Quantum energy of scalar vibrations on a two-dimensional net with coordination 4, 6 and 8 at T = 1/2

The infinite net has sites A, B, C and D in each cell (r₁,r₂). The bonds are A–A(0,1), A–B, A–D(−1,0), B–C, B–C(0,−1), B–C(0,1), C–C(0,1), C–D, C–D(0,−1), C–D(0,1), D–D(0,1) and their translates, where a bare letter means cell 0. Each site has one displacement u, with mass 1 on A, B, C and 4 on D. Bonds have energy ½κ(u − u′)², with κ = 1 on every bond. With ħ and Boltzmann's constant 1, bound W, the excess of the quantum over the classical mean energy per mode.

Bounds are rounded outwards (lower ones down, upper ones up), and the gaps between them come from the printed numbers.

W is the mean of g = T(y coth y − 1), y = √x, over the eigenvalues x = ω² of D, the matrix of force constants with each row divided by the mass of its site. As a sum of 2Tx/(x + ν²) over Matsubara frequencies ν, g(x) has derivatives of alternating sign. The absolute entries of D map the site weights (1, 2, 5, 1) to (9, 24, 59, 6), at most 12 times as much, so x ≤ 12.

Site A has one spring to mass 4 and three springs to mass 1, so Dᵢᵢ = 4 and (D²)ᵢᵢ = 4² + 1/4 + 3×1 = 77/4.
Site B has four springs to mass 1, so Dᵢᵢ = 4 and (D²)ᵢᵢ = 4² + 4×1 = 20.
Site C has three springs to mass 4 and five springs to mass 1, so Dᵢᵢ = 8 and (D²)ᵢᵢ = 8² + 3×1/4 + 5×1 = 279/4.
Site D has two springs to mass 4 and four springs to mass 1, so Dᵢᵢ = 3/2 and (D²)ᵢᵢ = (3/2)² + 2×1/16 + 4×1/4 = 27/8.

For k = 0, 1, …, the moments mₖ = ⟨xᵏ⟩ begin 1, 35/8, 899/32, 13723/64, 909971/512, 15756885/1024, 560192167/4096. The means of (12 − x)xᵏ begin 61/8, 781/32, 7853/64, 407437/512, 6082419/1024, 196138313/4096.

A Gauss, Radau or Lobatto rule replaces the spectrum by a few weighted nodes with the same moments up to order K, fixing none, one or both ends of x's range as nodes. The others are the roots of a polynomial that is orthogonal under the weight which vanishes at those ends. The rule integrates a Hermite interpolant of g, whose remainder has one sign, so rules with a node at 0 give lower bounds and the others upper bounds.
K = 1: Lobatto gives (61/96) g(0) + (35/96) g(12), so W ≥ 0.450.
   Gauss gives g(35/8), so W ≤ 0.579.
K = 2: Radau gives (573/1798) g(0) + 0.6813 g(899/140), so W ≥ 0.533.
   Radau gives 0.86656 g(781/244) + (573/4294) g(12) ≈ 0.3864 + 0.1649, so W ≤ 0.552.
K = 3: Lobatto gives 0.2309 g(0) + 0.6962 g(5.028) + 0.072886 g(12) ≈ 0 + 0.4503 + 0.0900, so W ≥ 0.5403.
   Gauss, from the roots of 3056x² − 31236x + 50803, gives 0.6194 g(2.029) + 0.38063 g(8.1919) ≈ 0.1857 + 0.3580, so W ≤ 0.5437.
K = 4: Radau, from the roots of 812848x² − 9566708x + 21593671, gives 0.1193 g(0) + 0.5826146 g(3.044955) + 0.29812485 g(8.7244140) ≈ 0 + 0.2490037 + 0.2936260, so W ≥ 0.54262.
   Radau, from the roots of 1856560x² − 16783028x + 23843287, gives 0.550910 g(1.76547) + 0.420409 g(7.27438) + 0.02868 g(12) ≈ 0.145751 + 0.361914 + 0.035433, so W ≤ 0.54310.

Gaps are relative to the last row's midpoint, W ≈ 0.543.
K | W ≥ | W ≤ | gap/W
5 | 0.542770 | 0.542858 | 0.016%
6 | 0.542821 | 0.542837 | 0.0029%
7 | 0.5428266 | 0.5428296 | 0.00055%
8 | 0.54282830 | 0.54282881 | 9.4×10⁻⁵%
These rules and 20 exact moments took 0.09 s. The Wigner–Kirkwood series begins 35/48 − 899/2880 + 13723/60480 − 909971/4838400 ≈ 0.4558. At K = 8, knowing only x ≤ 24 gives W ≤ 0.54282910, and having no ceiling W ≤ 0.54282953, which multiply the gap by 1.6 and 2.4.

Taking diagonal elements on A alone, with moments 1, 4, 77/4, 819/8, 18499/32, 217223/64, …, bounds its kinetic energy per coordinate: 0.511265623 ≤ ⟨p²/2m⟩ ≤ 0.511265682, where classically it is 1/4.